Moment hierarchy for the spin-1/2 XYZ model on a modulated diamond lattice, J = (1, 0.5), η = 0.8, Δ = 0.2

Spins 1/2 with Pauli matrices X, Y, Z sit on an infinite diamond lattice with a periodic pattern of couplings. Its 3D cell has eight sites (A1 to A4, B1 to B4), and B2(−1,0,0) is B2 shifted by (−1,0,0) cells. Each cell's 16 bonds form two symmetry classes:
class 1, J₁ = 1: A1–B1, A1–B2, A2–B1, A2–B2(−1,0,0), A3–B3, A3–B4(0,0,1), A4–B3(0,−1,−1), A4–B4 (making chains)
class 2, J₂ = 0.5: A1–B3(0,−1,0), A1–B4(1,0,1), A2–B3(−1,0,−1), A2–B4, A3–B1, A3–B2(−1,1,0), A4–B1(0,−1,0), A4–B2 (making chains)
H = Σ J (XᵢXⱼ + η YᵢYⱼ + Δ ZᵢZⱼ) counts each bond once, with η = 0.8 and Δ = 0.2. Bound the ground-state energy per site, e.

Bounds and proved ranges are rounded outwards (lower ends down, upper ends up). Gaps and percentages come from the printed numbers.

Let x₁, x₂ be the means of ⟨XX⟩ over each class, y₁, y₂ those of ⟨YY⟩ over each class and z₁, z₂ those of ⟨ZZ⟩ over each class. Then e = x₁ + 0.5 x₂ + 0.8 y₁ + 0.4 y₂ + 0.2 z₁ + 0.1 z₂. One bond splits into blocks with ZZ = −1 and 1, with levels −2, 1.6, 0, 0.4 in class 1; −1, 0.8, 0, 0.2 in class 2. Term by term, e ≥ −2 − 1 = −3.0000.

Any state bounds e from above. These repeat a unit along the given cell vectors, perhaps with commuting or disjoint gates on top, so that interval arithmetic can evaluate them on the infinite lattice.
optimized unit | repeated by | e ≤
eight unentangled spins | (1,0,0) (0,1,0) (0,0,1) | −1.5 + 10⁻⁶
eight spins with 16 commuting gates exp(−iθSᶻSᶻ), one a bond, in local axes | (1,0,0) (0,1,0) (0,0,1) | −1.6411
one 16-site cluster | (1,0,1) (1,−1,0) (0,1,−1) | −1.6149
one 16-site cluster joined by two 4-site and one 3-site gate | (1,0,1) (1,−1,0) (0,1,−1) | −1.6334

The matrix ⟨P†Q⟩ over any list of operators is positive semidefinite in every state. A ground state averaged over symmetries keeps its energy, so entries can be equated under translations and 8 point operations, and many vanish or coincide by spin symmetries and time reversal. Optimizing over the remaining entries, or moments, is a semidefinite program, whose dual certificate is verified in interval arithmetic. Lists are centred on A1 and B1, with 1 included, and reach is the sum of an operator's sites' distances from the centre, in bonds. For example, with A1, B1, B3(0,−1,0), B2 as sites 0 to 3, the matrix's real part includes
P \ Q | X₀ | X₁ | X₂ | iZ₀Y₂ | iZ₀Y₃
X₀ | 1 | x₁ | x₂ | y₂ | y₁
X₁ | x₁ | 1 | ⟨X₁X₂⟩ | 0 | 0
X₂ | x₂ | ⟨X₁X₂⟩ | 1 | −z₂ | 0
iZ₀Y₂ | y₂ | 0 | −z₂ | 1 | ⟨Y₂Y₃⟩
iZ₀Y₃ | y₁ | 0 | 0 | ⟨Y₂Y₃⟩ | 1

rung | operators added (how many at each centre) | moments | e ≥ | relative gap to −1.6411 | seconds
1 | X, Y, Z to reach 1 (15+15); H's own bond strings to reach 1 (12+12) | 30 | −1.8300 | 12% | <0.1
2 | X, Y, Z to reach 2 (51+51) | 147 | −1.8300 | 12% | <0.1
3 | other Pauli strings on bonds to reach 1 (24+24) | 147 | −1.7344 | 5.7% | <0.1
4 | products of spins two steps apart to reach 2 (162+162) | 1395 | −1.7004 | 3.6% | 1
5 | three-spin products to reach 2 (162+162) | 1395 | −1.6850 | 2.7% | 0.9
6 | H's own bond strings to reach 3 (48+48) | 3105 | −1.6828 | 2.5% | 8
Three-spin products live on connected triples.

Starting from rung 5's −1.6850, each group of operators is either dropped or extended by one shell:
operators | e ≥ if dropped | next reach (how many) | moments | e ≥ if extended
X, Y, Z | −1.6850 | not run | – | –
H's own bond strings | −1.6850 | 3 (48+48) | 3105 | −1.6828
other Pauli strings on bonds | −1.6850 | not run | – | –
products of spins two steps apart | −1.7249 | not run | – | –
three-spin products | −1.7004 | not run | – | –
Dropping products of spins two steps apart costs most, 0.0399 or 91% of that rung's gap. Adding other Pauli strings on bonds gained 0.0956 at first, but none of that is lost by dropping them now.

Rung 6 raises the −3.0000 found by hand to −1.6828, with a separate certificate that isn't printed. So −1.6828 ≤ e ≤ −1.6411, which is 0.1411 to 0.1828 below the unentangled state's −1.5. Diagonalizing 16 sites with periods (1,0,1) (1,−1,0) (0,1,−1) gives an uncertified −1.6616. Minimizing and maximizing a mean under rung 5 and e ≤ −1.6411 bounds it too.
symmetry-averaged mean | rung 6, uncertified | best trial state | proved range
x₁ | −0.854 | −0.931 | −0.967 to −0.628
x₂ | −0.768 | −0.888 | −0.946 to −0.453
y₁ | −0.368 | −0.223 | not run
y₂ | −0.196 | −0.086 | not run
z₁ | −0.299 | −0.223 | not run
z₂ | −0.117 | −0.086 | −0.277 to 0.033
XX on A1–A2 (2 steps) | 0.762 | not run | 0.420 to 0.943
XX on A1–A3 (2 steps) | 0.751 | not run | 0.382 to 0.943
XX on A1–B3 (3 steps) | −0.773 | not run | −0.977 to −0.273
XX on A1–B4 (3 steps) | −0.750 | not run | not run
XX on A1–A1(1,0,0) (4 steps) | 0.798 | not run | not run

At other values of Δ, rung 5 and a state with commuting gates, its repeating unit and angles chosen afresh for each row, give these bounds, beside some of the rung's uncertified means:
Δ | e ≥ | e ≤ | relative gap | z₁ | z₂ | XX on A1–A2
−0.4 | −1.5317 | −1.5237 | 0.53% | −0.12 | −0.05 | 0.95
−0.2 | −1.5687 | −1.5527 | 1.0% | −0.18 | −0.07 | 0.90
0 | −1.6196 | −1.5922 | 1.7% | −0.24 | −0.10 | 0.84
0.4 | −1.7652 | −1.6984 | 3.9% | −0.36 | −0.15 | 0.68
0.6 | −1.8608 | −1.7628 | 5.6% | −0.43 | −0.19 | 0.60
1 | −2.1148 | −1.9092 | 11% | −0.62 | −0.39 | 0.36